7 to 44 fermions held together by softened gravity

N identical fermions move in the three-dimensional continuum at zero total momentum, with H = Σpᵢ²/2m + Σv(rᵢⱼ) over all pairs and v(r) = −erf(r)/r. Units are ħ = m = 1. They have four spin states. Bound the bottom E of the spectrum when these hold 2 + 2 + 2 + 1, 4 + 4 + 4 + 4, 10 + 10 + 10 + 10 or 11 + 11 + 11 + 11 particles.

Bounds are rounded outwards (lower ones down, upper ones up), with each boson energy in the summary rounded up. Gaps come from the printed numbers.

Pairs. At zero total momentum H is the sum over pairs of ap² + v with a = 2/N (Hall–Post), so an even pair is above that operator's lowest even level, and an odd pair above its lowest odd one (0 if there is none). Even pairs outnumber odd ones by at most Σ(column − row) over the Young diagram whose columns are the spin populations.
Stars. H is also half the sum, over each choice of a central particle, of the others moving independently around it in ap² + v with a = 1/(N − 1) (Lévy-Leblond). They must fill its levels by Pauli's rule. Let Fₙ be the sum of the lowest n states; labels such as 1p count the levels within a partial wave. A spin state with n particles then contributes [(N − n)Fₙ + nFₙ₋₁]/2.
Upper bounds come from determinants of oscillator orbitals, the lowest being exp(−r²/2s), filled in the order x, y, z, xx, xy, xz, yy, …. With Q quanta, their internal kinetic energy is (Q + (3/2)(N − 1))/2s, and their potential energy is a sum of Talmi integrals Iₖ, the means of v in the densities r²ᵏ exp(−r²/2s). As v is concave in r², any tangent α + λr² lies above it, and that solvable problem bounds E from the same side (envelope theory).

N = 2 + 2 + 2 + 1. At a = 2/7 the even and odd levels are at least −0.4462 and −0.2038. The diagram gives 6, so on average at least 7.5 of the 21 pairs are odd, and E ≥ 13.5 × (−0.4462) + 7.5 × (−0.2038) ≥ −7.553. At a = 1/6 the lowest states are at or above −0.5578 (1s) and −0.3087 (1p ×3), so E ≥ 7.5 F₂ + 6 F₁ = 7.5 × (−0.8665) + 6 × (−0.5578) ≥ −9.846. The determinant has Q = 3 and ⟨H⟩ = 6/s + (51/4)I₀ + 6I₁ + (9/4)I₂. At s = 1.39, I₀, I₁, … ≈ −0.58038, −0.43810, −0.35860, so ⟨H⟩ ≈ 4.317 − 10.835 and E ≤ −6.518. The tangent at r = 2.32 has α ≈ −0.6433 and λ ≈ 0.03952, so E ≤ 21α + 12√(14λ) ≤ −4.583.

N = 4 + 4 + 4 + 4. At a = 1/8 the even and odd levels are at least −0.6146 and −0.3717. The diagram gives 0, so at least 60 of the 120 pairs are odd, and E ≥ 60 × (−0.6146) + 60 × (−0.3717) ≥ −59.18. At a = 1/15 the lowest states are at or above −0.7272 (1s) and −0.5131 (1p ×3), so E ≥ 24 F₄ + 8 F₃ = 24 × (−2.2665) + 8 × (−1.7534) ≥ −68.43. The determinant has Q = 12 and ⟨H⟩ = 17.25/s + (93/2)I₀ + 51I₁ + (45/2)I₂. At s = 0.647, I₀, I₁, … ≈ −0.7450, −0.6049, −0.5123, so ⟨H⟩ ≈ 26.662 − 77.019 and E ≤ −50.35. The tangent at r = 1.59 has α ≈ −0.8752 and λ ≈ 0.1035, so E ≤ 120α + 34.5√(32λ) ≤ −42.23.

N = 10 + 10 + 10 + 10. At a = 1/20 the even and odd levels are at least −0.7726 and −0.5752. The diagram gives −120, so at least 450 of the 780 pairs are odd, and E ≥ 330 × (−0.7726) + 450 × (−0.5752) ≥ −513.8. At a = 1/39 the lowest states are at or above −0.8625 (1s), −0.7054 (1p ×3), −0.5862 (2s) and −0.5654 (1d ×5), so E ≥ 60 F₁₀ + 20 F₉ = 60 × (−6.3919) + 20 × (−5.8265) ≥ −500.1. The determinant has Q = 60 and ⟨H⟩ = 59.25/s + (5835/32)I₀ + (2535/8)I₁ + (765/16)I₂ + (1155/8)I₃ + (2835/32)I₄. At s = 0.347, I₀, I₁, … ≈ −0.86696, −0.74857, −0.65928, −0.59057, −0.53665, so ⟨H⟩ ≈ 170.75 − 559.62 and E ≤ −388.8. The tangent at r = 1.34 has α ≈ −0.9607 and λ ≈ 0.1436, so E ≤ 780α + 118.5√(80λ) ≤ −347.7.

N = 11 + 11 + 11 + 11. At a = 1/22 the even and odd levels are at least −0.7868 and −0.5951. The diagram gives −154, so at least 550 of the 946 pairs are odd, and E ≥ 396 × (−0.7868) + 550 × (−0.5951) ≥ −638.9. At a = 1/43 the lowest states are at or above −0.8739 (1s), −0.7224 (1p ×3), −0.6055 (2s), −0.5865 (1d ×5) and −0.4968 (2p ×3), so E ≥ 66 F₁₁ + 22 F₁₀ = 66 × (−7.0759) + 22 × (−6.5791) ≥ −611.8. The determinant has Q = 72 and ⟨H⟩ = 68.25/s + ⟨V⟩. At s = 0.331, ⟨H⟩ ≈ 206.19 − 680.47 and E ≤ −474.2. The tangent at r = 1.33 has α ≈ −0.9640 and λ ≈ 0.1454, so E ≤ 946α + 136.5√(88λ) ≤ −423.6.

Summary. The first bound puts every pair in the even level. The gap is between the best lower bound and the upper one, relative to the size of the lower bound.
N | no Pauli rule | parity | stars | upper bound | gap
2 + 2 + 2 + 1 | −9.371 | −7.553 | −9.846 | −6.518 | 14% (parity)
4 + 4 + 4 + 4 | −73.76 | −59.18 | −68.43 | −50.35 | 15% (parity)
10 + 10 + 10 + 10 | −602.7 | −513.8 | −500.1 | −388.8 | 22% (stars)
11 + 11 + 11 + 11 | −744.4 | −638.9 | −611.8 | −474.2 | 22% (stars)
Subtracting the energy of a Gaussian state of as many bosons proves that antisymmetry costs at least −7.553 + 9.181 = 1.628 for N = 7, −59.18 + 73.28 = 14.10 for N = 16, −500.1 + 601.6 = 101.5 for N = 40 and −611.8 + 743.2 = 131.4 for N = 44.